Consistent marginals for the spin-1 XXZ chain with biquadratic exchange

Each site n ∈ ℤ has a spin Sₙ of length 1 (ħ = 1), and

H = Σₙ [SˣₙSˣₙ₊₁ + SʸₙSʸₙ₊₁ + 2 SᶻₙSᶻₙ₊₁ − (Sₙ·Sₙ₊₁)²].

Bound the ground-state energy per site, e, by requiring a cluster's density matrix to look translation invariant.

Gaps and percentages come from the printed, rounded numbers, unless stated otherwise.

On S₁S₂S₃, sharing each term equally among its copies gives

K = (1/2) (Sˣ₁Sˣ₂ + Sʸ₁Sʸ₂ + Sˣ₂Sˣ₃ + Sʸ₂Sʸ₃) + Sᶻ₁Sᶻ₂ + Sᶻ₂Sᶻ₃ − (1/2) [(S₁·S₂)² + (S₂·S₃)²],

whose translates add up to H. The sectors of K begin at −4.648 for total Sᶻ = 0 (7 states), −4.9918 for ±1 (6), −1.366 for ±2 (3) and 1 for ±3 (1). The lowest is a root of 4λ⁴ + 32λ³ + 69λ² + 45λ + 2. So e ≥ −4.9918 (bounds are verified and rounded outwards). Averaged over translations, the true state has the same reduced density matrix (marginal) on S₁S₂ and S₂S₃, and minimizing ⟨K⟩ under that condition raises the bound to −4.9183. To see what matters, each row below requires one more operator to have the same mean on all its copies in the cluster. Each was picked for its gain and simplicity, from up to 13 tried at that step.

operator | copies' means in the previous optimal density matrix | e ≥ | part of the full gain so far
(Sᶻₙ)² | 0.90, 0.80, 0.90 | −4.9183 | 100%

The multipliers of these conditions add terms that cancel between translates. Rounded, they give the certificate

K′ = 0.5 (Sˣ₁Sˣ₂ + Sʸ₁Sʸ₂) + 0.5 (Sˣ₂Sˣ₃ + Sʸ₂Sʸ₃) + Sᶻ₁Sᶻ₂ + Sᶻ₂Sᶻ₃ − 0.5 (S₁·S₂)² − 0.5 (S₂·S₃)² + 0.45 (Sᶻ₁)² − 0.9 (Sᶻ₂)² + 0.45 (Sᶻ₃)².

On |1, 0, −1⟩, |1, −1, 0⟩, |0, 1, −1⟩, |0, 0, 0⟩, |0, −1, 1⟩, |−1, 1, 0⟩, |−1, 0, 1⟩ the matrix is [[−0.1, 0.5, 0.5, 0, 0, 0, 0], [0.5, −2.95, 0, 1, 0, −0.5, 0], [0.5, 0, −2.95, 1, −0.5, 0, 0], [0, 1, 1, −2, 1, 1, 0], [0, 0, −0.5, 1, −2.95, 0, 0.5], [0, −0.5, 0, 1, 0, −2.95, 0.5], [0, 0, 0, 0, 0.5, 0.5, −0.1]]. The sectors of K′ begin at −4.92241 for total Sᶻ = 0, −4.917 for ±1, −1.003 for ±2 and 1 for ±3. The lowest is a root of 200λ³ + 1110λ² + 589λ − 142. So e ≥ −4.9225. The last row's −4.9183 uses the multipliers before rounding, in a separate certificate.

On S₁…S₅, equal shares give −4.866, and equal marginals on S₁…S₄ and S₂…S₅ give −4.720.

operator | copies' means in the previous optimal density matrix | e ≥ | part of the full gain so far | lost if only this row is dropped (from unrounded values)
(Sₙ·Sₙ₊₁)² | 3.15, 2.43, 2.43, 3.15 | −4.776 | 62% | 1%
(Sᶻₙ)² | 0.92, 0.84, 0.84, 0.84, 0.92 | −4.732 | 92% | 17%
SᶻₙSᶻₙ₊₁ | −0.718, −0.693, −0.693, −0.718 | −4.725 | 97% | 6%
SˣₙSˣₙ₊₁ + SʸₙSʸₙ₊₁ | −0.646, −0.622, −0.622, −0.646 | −4.722 | 99% | 2%

Rounded, the multipliers of these conditions give

K″ = 0.1 (Sˣ₁Sˣ₂ + Sʸ₁Sʸ₂) + 0.4 (Sˣ₂Sˣ₃ + Sʸ₂Sʸ₃) + 0.4 (Sˣ₃Sˣ₄ + Sʸ₃Sʸ₄) + 0.1 (Sˣ₄Sˣ₅ + Sʸ₄Sʸ₅) + 0.2 Sᶻ₁Sᶻ₂ + 0.8 Sᶻ₂Sᶻ₃ + 0.8 Sᶻ₃Sᶻ₄ + 0.2 Sᶻ₄Sᶻ₅ − 0.2 (S₁·S₂)² − 0.3 (S₂·S₃)² − 0.3 (S₃·S₄)² − 0.2 (S₄·S₅)² + 0.2 (Sᶻ₁)² − 0.2 (Sᶻ₂)² − 0.2 (Sᶻ₄)² + 0.2 (Sᶻ₅)².

The lowest sectors of K″ begin at −4.717 for total Sᶻ = 0, −4.724 for ±1 and −3.893 for ±2. So e ≥ −4.724. The last row's −4.722 uses the multipliers before rounding, and the full −4.720 uses all the conditions, in separate certificates.

Matrix-product states of bond dimension χ give e ≤ −4.452 (χ = 2), −4.632 (χ = 4), −4.637 (χ = 8) and −4.638 (χ = 16 to 32). The best product state found has −4.000, so the correlation energy is about 0.638. The table's three lower bounds impose no condition, equal means for the terms of H, and equal marginals. The gap from the third to −4.638 is given relative to the correlation energy.

cluster | states | no condition | terms of H | marginals | gap | time
S₁S₂ | 9 | −6.702 | −6.702 | −6.702 | 324% | 0.02 s
S₁S₂S₃ | 27 | −4.9918 | −4.9918 | −4.9183 | 44% | 0.04 s
S₁…S₄ | 81 | −5.197 | −4.918 | −4.917 | 44% | 0.07 s
S₁…S₅ | 243 | −4.866 | −4.746 | −4.720 | 13% | 0.3 s

Hence −4.720 ≤ e ≤ −4.638. The lower bound comes from the marginals on S₁…S₅, by a separate certificate that is not printed. On S₁…S₅, operators outside H close 24% of the gap left at −4.746.

uncertified mean | optimum on 3 spins | on 5 | trial state
SˣₙSˣₙ₊₁ + SʸₙSʸₙ₊₁ | −0.745 | −0.629 | −0.527
SᶻₙSᶻₙ₊₁ | −0.660 | −0.696 | −0.763
(Sₙ·Sₙ₊₁)² | 2.853 | 2.699 | 2.585
(Sᶻₙ)² | 0.803 | 0.838 | 0.879

The optimum has entropy 1.51 bits on S₁S₂S₃ but 1.80 on S₁S₂, a drop that no translation-invariant state can have. On S₁…S₅ the drop is 0.38 bits.

With coefficient g on O = (Sₙ·Sₙ₊₁)², equal marginals within S₁…S₅ and freshly optimized trial states with χ ≤ 16 give:

g | e ≥ | e ≤ | product state | gap | ⟨O⟩ at the optimum | in the trial state
−0.25 | −2.777 | −2.760 | −2.500 | 6.5% | 2.449 | 2.400
−0.5 | −3.403 | −3.370 | −3.000 | 8.9% | 2.556 | 2.476
−1 | −4.720 | −4.638 | −4.000 | 13% | 2.699 | 2.585
−1.5 | −6.089 | −5.949 | −5.000 | 15% | 2.770 | 2.655
−2 | −7.485 | −7.288 | −6.000 | 15% | 2.807 | 2.699